Order of two Bloch levels at Γ in a body-centred cubic lattice with space group Ia3̄d

A particle in the infinite continuum has H = −∇² + V, with

V = −4 C₁ − 2 C₂
C₁ = sin 2x cos y sin z + cyclic
C₂ = sin 3x sin 2y cos z − cos 3x sin y sin 2z + cyclic

Lengths are in units of a/2π and energies of (2πħ/a)²/2m, for a cube of side a. Reciprocal vectors G = (h, j, l) have integer entries with h + j + l even, and |G|² = h² + j² + l².

At Bloch vector k = (0, 0, 0), sector A is even under (x, y, z) → (x, y + π, −z), and odd under (−x, y, z + π) and (x + 3π/2, z + π/2, −y + π/2). Sector B is even under (y, z, x), and odd under (−y + 3π/2, −x + π/2, z + π/2) and (x + π, −y, z). Bound their lowest levels, E_A and E_B, and Δ = E_B − E_A. “+ cyclic” adds the two images, under x → y → z → x, of all the terms before it in its sum.

Bounds are rounded outwards (lower ones down, upper ones up). Percentages and bounds on Δ come from the printed numbers.

Term by term V ≥ −(4×3 + 2×6) = −24, and subdividing the cell proves V ≥ v = −12.1.

Sector A has symmetrized waves of kinetic energy 2, 4, 6, …, of which 16 are needed.

function | kinetic energy t | mean square
f₁ = cos y sin z | 2 | 1/4
f₂ = sin 2x | 4 | 1/2
f₃ = cos x sin 2y cos z + sin x sin y sin 2z | 6 | 1/4
f₄ = sin 2x cos 2y − sin 2x cos 2z | 8 | 1/2
f₅ = cos 3y sin z − cos y sin 3z | 10 | 1/2
f₆ = sin 2x cos 2y cos 2z | 12 | 1/8
f₇ = cos 3x sin 2y cos z − sin 3x sin y sin 2z | 14 | 1/4
f₈ = sin x sin 3y sin 2z − cos x sin 2y cos 3z | 14 | 1/4
f₉ = cos 4x cos y sin z | 18 | 1/8
f₁₀ = cos x sin 4y cos z − sin x sin y sin 4z | 18 | 1/4
f₁₁ = sin 2x cos 4y + sin 2x cos 4z | 20 | 1/2
f₁₂ = sin 3x sin 3y sin 2z + cos 3x sin 2y cos 3z | 22 | 1/4
f₁₃ = sin 2x cos 4y cos 2z − sin 2x cos 2y cos 4z | 24 | 1/4
f₁₄ = cos 4x cos 3y sin z − cos 4x cos y sin 3z | 26 | 1/4
f₁₅ = cos x sin 4y cos 3z + sin x sin 3y sin 4z | 26 | 1/4
f₁₆ = cos 5x sin 2y cos z + sin 5x sin y sin 2z | 30 | 1/4

C₁f₁ = (1/4) f₂ + (1/4) f₃ + (1/4) f₄ − (1/4) f₆ + (1/4) f₈
C₂f₁ = (1/4) f₃ − (1/4) f₄ + (1/2) f₆ − (1/4) f₇ + (1/4) f₈ + (1/4) f₁₀ − (1/4) f₁₁ + (1/4) f₁₂ + (1/4) f₁₃ − (1/4) f₁₅
Vf₁ = −f₂ − 1.5 f₃ − 0.5 f₄ + 0.5 f₇ − 1.5 f₈ − 0.5 f₁₀ + 0.5 f₁₁ − 0.5 f₁₂ − 0.5 f₁₃ + 0.5 f₁₅
C₁f₂ = (1/2) f₁ + (1/2) f₃ − (1/2) f₇ − (1/2) f₉
C₂f₂ = (1/2) f₃ − (1/2) f₅ + (1/2) f₈ + (1/2) f₁₂ + (1/2) f₁₄ − (1/2) f₁₆
Vf₂ = −2 f₁ − 3 f₃ + f₅ + 2 f₇ − f₈ + 2 f₉ − f₁₂ − f₁₄ + f₁₆

So f₁ has energy θ = 2, and squared couplings (after normalization) w₂ = 1²×2 = 2, w₃ = 1.5² = 2.25, w₄ = 0.5²×2 = 0.5, w₇ = 0.5² = 0.25, w₈ = 1.5² = 2.25, w₁₀ = 0.5² = 0.25, w₁₁ = 0.5²×2 = 0.5, w₁₂ = 0.5² = 0.25, w₁₃ = 0.5² = 0.25 and w₁₅ = 0.5² = 0.25. Orthogonal to f₁ and f₂, H ≥ t + v ≥ 6 − 12.1 = −6.1. So E = −6.96 is a lower bound if the Schur complement of H − E on f₁ and f₂ is nonnegative. Each other function lowers that by at most the product of its couplings over t + v − E, which leaves 1/4 × [[a, b], [b, c]], with
a = 8.96 − 2.25/0.86 − 0.5/2.86 − 2.5/8.86 − 0.25/12.86 − 0.5/14.86 − 0.25/16.86 − 0.25/18.86 − 0.25/20.86 ≥ 5.793
c = 21.92 − 9/0.86 − 2/4.86 − 5/8.86 − 2/12.86 − 1/16.86 − 1/20.86 − 1/24.86 ≥ 10.176
|b| = |−2 − 4.5/0.86 − 2.5/8.86 − 0.5/16.86| ≤ 7.545
As a > 0 and ac ≥ b², E_A ≥ −6.96. From above, f₁ + u f₂ has energy (2 − 4 u + 8 u²)/(1 + 2 u²), and u = 0.37 gives E_A ≤ 1.27.

Sector B starts at t = 2, 10, 12, …, of which twelve are needed.

function | t | mean square
g₁ = sin(x + y) + sin(x − y) + cyclic | 2 | 3
g₂ = sin 3x cos y − cos 3x sin z + cyclic | 10 | 3/2
g₃ = sin 2x sin 2y sin 2z | 12 | 1/8
g₄ = cos 3x cos 2y sin z + sin 3x cos y cos 2z + cyclic | 14 | 3/4
g₅ = cos 4x sin y cos z + cyclic | 18 | 3/8
g₆ = sin(3x + 3y) + sin(3x − 3y) + cyclic | 18 | 3
g₇ = sin 5x cos y + cos 5x sin z + cyclic | 26 | 3/2
g₈ = cos 4x sin 3y cos z − cos 4x sin y cos 3z + cyclic | 26 | 3/4
g₉ = sin 5x cos 3y − cos 5x sin 3z + cyclic | 34 | 3/2
g₁₀ = cos 4x sin 3y cos 3z + cyclic | 34 | 3/8
g₁₁ = cos 5x cos 4y sin z + sin 5x cos y cos 4z + cyclic | 42 | 3/4
g₁₂ = cos 5x cos 4y sin 3z − sin 5x cos 3y cos 4z + cyclic | 50 | 3/4

C₁g₁ = (1/2) g₁ + (1/2) g₂ + (3/2) g₃ − (1/2) g₄
C₂g₁ = (1/2) g₂ + 3 g₃ + g₄ − g₅ − (1/2) g₆ − (1/2) g₈
Vg₁ = −2 g₁ − 3 g₂ − 12 g₃ + 2 g₅ + g₆ + g₈
C₁g₃ = (1/16) g₁ + (1/8) g₂ − (1/8) g₅ − (1/16) g₆ − (1/8) g₈ + (1/8) g₁₀
C₂g₃ = (1/8) g₁ + (1/8) g₂ − (1/4) g₅ − (1/8) g₇ − (1/8) g₈ + (1/8) g₉ + (1/8) g₁₁ + (1/8) g₁₂
Vg₃ = −0.5 g₁ − 0.75 g₂ + g₅ + 0.25 g₆ + 0.25 g₇ + 0.75 g₈ − 0.25 g₉ − 0.5 g₁₀ − 0.25 g₁₁ − 0.25 g₁₂

Here θ = 2 − 2 = 0, and w₂ = 3²/2 = 4.5, w₃ = 12²/24 = 6, w₅ = 2²/8 = 0.5, w₆ = 1² = 1 and w₈ = 1²/4 = 0.25. Keeping g₁ and g₃, with E = −4.34 below 10 − 12.1:
a = 4.34 − 4.5/2.24 − 1.5/10.24 − 0.25/18.24 ≥ 2.17
c = 817/1200 − 0.28125/2.24 − 0.1875/10.24 − 0.171875/18.24 − 0.0625/26.24 − 0.015625/34.24 − 0.015625/42.24 ≥ 0.524
|b| = |−0.5 − 1.125/2.24 − 0.5/10.24 − 0.1875/18.24| ≤ 1.062
As a > 0 and ac ≥ b², E_B ≥ −4.34. From above, g₁ + u g₃ has energy (−u + 0.5 u²)/(1 + (1/24) u²), and u = 0.96 gives E_B ≤ −0.48.

So far −5.61 ≤ Δ ≤ 6.48, which leaves the order open. Now let P project on a sector's n functions of least kinetic energy, listed above or not. Ritz's upper bound ignores the rest. Schur's lower bound keeps the couplings to them, but lowers V to −12.1 among them. Aronszajn's lowers W = V + 12.1 ≥ 0 to WP(PWP)⁻¹PW, and also bounds the second level, which Temple's inequality needs.

sector | n | Ritz (upper) | Schur | Aronszajn | Temple | (upper − best lower)/splitting | time
A | 1 | 2.00 | −8.33 | −8.14 | no bound | 1817% | 4 ms
A | 3 | 0.11 | −4.23 | −4.14 | no bound | 761% | 4 ms
A | 9 | −0.53 | −1.23 | −1.13 | −2.44 | 107% | 5 ms
A | 20 | −0.851 | −0.925 | −0.918 | −1.225 | 12% | 6 ms
A | 44 | −0.8995 | −0.9030 | −0.9029 | −0.9337 | 0.61% | 11 ms
A | 99 | −0.902355 | −0.902382 | −0.902381 | −0.902828 | 0.0047% | 28 ms
A | 218 | −0.90237835 | −0.90237838 | −0.90237839 | −0.90237885 | 5.4×10⁻⁶% | 0.1 s
B | 1 | 0.00 | −4.03 | −3.47 | no bound | 622% | 4 ms
B | 3 | −1.15 | −1.79 | −1.68 | −2.95 | 95% | 5 ms
B | 8 | −1.437 | −1.469 | −1.466 | −1.527 | 5.2% | 4 ms
B | 19 | −1.46024 | −1.46064 | −1.46062 | −1.46250 | 0.068% | 5 ms
B | 42 | −1.4605691 | −1.4605730 | −1.4605729 | −1.4606067 | 0.00068% | 8 ms

Hence −0.55819455 ≤ Δ ≤ −0.55819072, and B is lower. Among all the levels at this k (uncertified), E_A is shared by bands 6 to 8 and E_B is band 2.

First-order perturbation theory gives Δ = −2. Second order gives 2 − 2/2 − 2.25/4 − 0.5/6 − 2.5/12 − 0.25/16 − 0.5/18 − 0.25/20 − 0.25/22 − 0.25/24 ≈ 0.068 for A, which is provably too high, by about 174% of |Δ|. For B it gives 0 − 4.5/8 − 6/10 − 1.5/16 − 0.25/24 ≈ −1.267, which is provably too high, by about 35% of |Δ|.

Against E_B ≈ −1.46057, at n = 8 the Ritz value, −1.43742, is 0.02315 too high and the Schur bound, −1.46811, is 0.00754 too low. The omitted part of the state has mean kinetic energy 38 and mean potential −4 (uncertified), where the bound assumes −12.1. Giving every omitted function the least of their kinetic energies, 30, makes the Schur bound −1.48119, which multiplies its error by 2.7. Using the floor −24 instead makes the Schur bound −1.49546, which multiplies its error by 4.6.